Anticommutation bounds for the XY model on a 13-site fragment of the kagome lattice

With Pauli matrices X, Y, Z on 13 sites, H is the sum of
4XᵢXⱼ + YᵢYⱼ on i–j = 1–3, 2–4, 3–6, 3–7, 4–8, 4–9, 5–6, 5–11, 6–7, 6–11, 7–8, 7–12, 8–9, 8–12, 9–10, 9–13, 10–13
Bound its lowest eigenvalue E₀.

Bounds, including those on the stars' eigenvalues, are rounded outwards (lower ones down, upper ones up). Percentages come from the printed bounds.

The 34 terms alone give E₀ ≥ −17×4 − 17×1 = −85. If strings P anticommute in pairs, (Σ cP)² = Σ c². Split H into such groups, and add up their minima:
  4X₁X₃ + Y₃Y₆ ≥ −√17
  Y₁Y₃ + 4X₃X₇ ≥ −√17
  4X₂X₄ + Y₄Y₉ ≥ −√17
  Y₂Y₄ + 4X₄X₈ ≥ −√17
  4X₃X₆ + Y₆Y₇ ≥ −√17
  Y₃Y₇ + 4X₆X₇ ≥ −√17
  Y₄Y₈ + 4X₈X₁₂ ≥ −√17
  4X₄X₉ + Y₈Y₉ ≥ −√17
  4X₅X₆ + Y₆Y₁₁ ≥ −√17
  Y₅Y₆ + 4X₅X₁₁ ≥ −√17
  Y₅Y₁₁ + 4X₆X₁₁ ≥ −√17
  4X₇X₈ + Y₇Y₁₂ ≥ −√17
  Y₇Y₈ + 4X₇X₁₂ ≥ −√17
  4X₈X₉ + Y₈Y₁₂ ≥ −√17
  4X₉X₁₀ + Y₁₀Y₁₃ ≥ −√17
  Y₉Y₁₀ + 4X₉X₁₃ ≥ −√17
  Y₉Y₁₃ + 4X₁₀X₁₃ ≥ −√17
So E₀ ≥ −17×√17 ≥ −70.093.

Or split H into stars, each with half of each of one site's bonds. Their lowest eigenvalues are at least −2.5 for {1,2}, −6.106 for {3,4}, −4.124 for {5,10,11,12,13} and −8.085 for {6,7,8,9}, so E₀ ≥ −70.172.

From above, take a stabilizer state with X₁X₃ = X₂X₄ = Y₂Y₄ = X₃X₆ = X₅X₁₁ = Y₅Y₁₁ = X₇X₁₂ = Y₇Y₁₂ = X₈X₉ = Y₈Y₉ = X₁₀X₁₃ = Y₁₀Y₁₃ = −1. The other 22 terms average 0, as each anticommutes with one of these (Y₁Y₃ with X₃X₆, Y₃Y₆ with X₁X₃, X₃X₇ with Y₇Y₁₂, Y₃Y₇ with X₁X₃, X₄X₈ with Y₂Y₄, Y₄Y₈ with X₂X₄, X₄X₉ with Y₂Y₄, Y₄Y₉ with X₂X₄, …). So E₀ ≤ −7×4 − 5×1 = −33.

A Lanczos vector on 8192 states certifies E₀ ≤ −34.02502. Relative to that upper bound, the groups are 106% off, the stars 106% and the stabilizer state 3.0%. A moment bound minimizes ⟨H⟩ requiring only ⟨O†O⟩ ≥ 0, for O in the span of 1 and:
  the 39 single Paulis (93 moments after symmetry): E₀ ≥ −47.501, 40% off
  the 34 terms, knowing only which anticommute (Lovász): E₀ ≥ −70.093, 106% off
  the terms, with their true products (202 moments): E₀ ≥ −34.640, 1.8% off
  + all strings on a site or bond (861 moments, 0.8 s): E₀ ≥ −34.458, 1.3% off
  + products of touching terms (1782 moments, 7 s): E₀ ≥ −34.047, 0.065% off

Uncertified means of each type of term:
term | Lovász | last relaxation | a ground state
XX | −0.970 | −0.409 | −0.409
YY | −0.243 | −0.366 | −0.365